Building the Kantorovich potential of three electrons on 12 sites of a simple cubic lattice

A finite lattice model has three electrons, at most one per site. The sites are A (0,0,0), B (1,0,0), C (2,0,0), D (0,1,0), E (1,1,0), F (0,0,1), G (1,0,1), H (0,1,1), J (1,1,1), K (2,1,1), L (1,0,2), M (1,1,2). The screened pair energy 200 exp(−r/2)/r is rounded to w = 121, 70, 49, 37, 29, 24 at squared distances r² = 1, 2, 3, 4, 5, 6. The mean occupations are ρ = A 0.2, B 0.2, C 0.2, D 0.2, E 0.2, F 0.2, G 0.2, H 0.2, J 0.2, K 0.2, L 0.8, M 0.2. A plan is a mixture of configurations (lists of occupied sites) with these means, and V is the least mean repulsion of any plan. No quantum state with these occupations has less.

The pair energies are
    B   C   D   E   F   G   H   J   K   L   M
A 121  37 121  70 121  70  70  49  24  29  24
B     121  70 121  70 121  49  70  49  37  29
C          29  70  29  70  24  49  70  29  24
D             121  70  49 121  70  29  24  29
E                  49  70  70 121  70  29  37
F                     121 121  70  29  70  49
G                          70 121  70 121  70
H                             121  37  49  70
J                                 121  70 121
K                                      49  70
L                                         121

Given any potential u on the sites, call a configuration's repulsion minus its sum of u its net energy. If c is the lowest of the 220 net energies, averaging gives V ≥ c + Σ u_i ρ_i. Start from the Hartree potential Σ_{j≠i} w_ij ρ_j, rounded: u = A 165, B 194, C 128, D 161, E 183, F 202, G 263, H 190, J 239, K 153, L 126, M 201. The lowest is DGM, with c = 148 − 161 − 263 − 201 = −477, so V ≥ −477 + 516.6 = 39.6.

If every lowest configuration has at most k electrons in a set S, but ρ(S) > k, raising u on S by δ gains δ(ρ(S) − k), until a fuller configuration ties. Each step scans many sets for an S with a large gain. It lists the configurations that are lowest, then one that ties with them soonest and its present net energy.
1. S = L has ρ = 0.8 but gets none from DGM. AJL has 1 there, at 148 − 165 − 239 − 126 = −382, so δ = 95. Now u = (165, 194, 128, 161, 183, 202, 263, 190, 239, 153, 221, 201), c = −477, V ≥ 115.6.
2. S = CK has ρ = 0.4 but gets none from AJL, BJL, DGM. CJL has 1 there, at 148 − 128 − 239 − 221 = −440, so δ = 37. Now u = (165, 194, 165, 161, 183, 202, 263, 190, 239, 190, 221, 201), c = −477, V ≥ 130.4.
3. S = EF has ρ = 0.4 but gets none from AJL, BJL, CJL, DGM. EGM has 1 there, at 177 − 183 − 263 − 201 = −470, so δ = 7. Now u = (165, 194, 165, 161, 190, 209, 263, 190, 239, 190, 221, 201), c = −477, V ≥ 133.2.
4. S = DEHKL has ρ = 1.6 but gets 1 from AJL, BJL, CJL, DGM, EGM. AKL has 2 there, at 102 − 165 − 190 − 221 = −474, so δ = 3. Now u = (165, 194, 165, 164, 193, 209, 263, 193, 239, 193, 224, 201), c = −480, V ≥ 135.
5. S = F has ρ = 0.2 but gets none from AJL, AKL, BJL, CHL, CJL, DGM, EGM. EFL has 1 there, at 148 − 193 − 209 − 224 = −478, so δ = 2. Now u = (165, 194, 165, 164, 193, 211, 263, 193, 239, 193, 224, 201), c = −480, V ≥ 135.4.

The lowest configurations can now be mixed into ρ, and such a plan attains the bound:
probability | configuration | repulsion | sum of u
0.2 | AKL | 24 + 29 + 49 = 102 | 582
0.2 | BJL | 70 + 37 + 70 = 177 | 657
0.2 | CHL | 24 + 29 + 49 = 102 | 582
0.2 | DGM | 49 + 29 + 70 = 148 | 628
0.2 | EFL | 49 + 29 + 70 = 148 | 628
Hence V = 0.2·102 + 0.2·177 + 0.2·102 + 0.2·148 + 0.2·148 = 135.4, which is 122.64 below the mean field, Σ_{i<j} w_ij ρ_i ρ_j = 258.04. Relative to that 122.64, the gap was 78% initially, 16% after step 1, 1.8% after step 3 and 0.33% after step 4.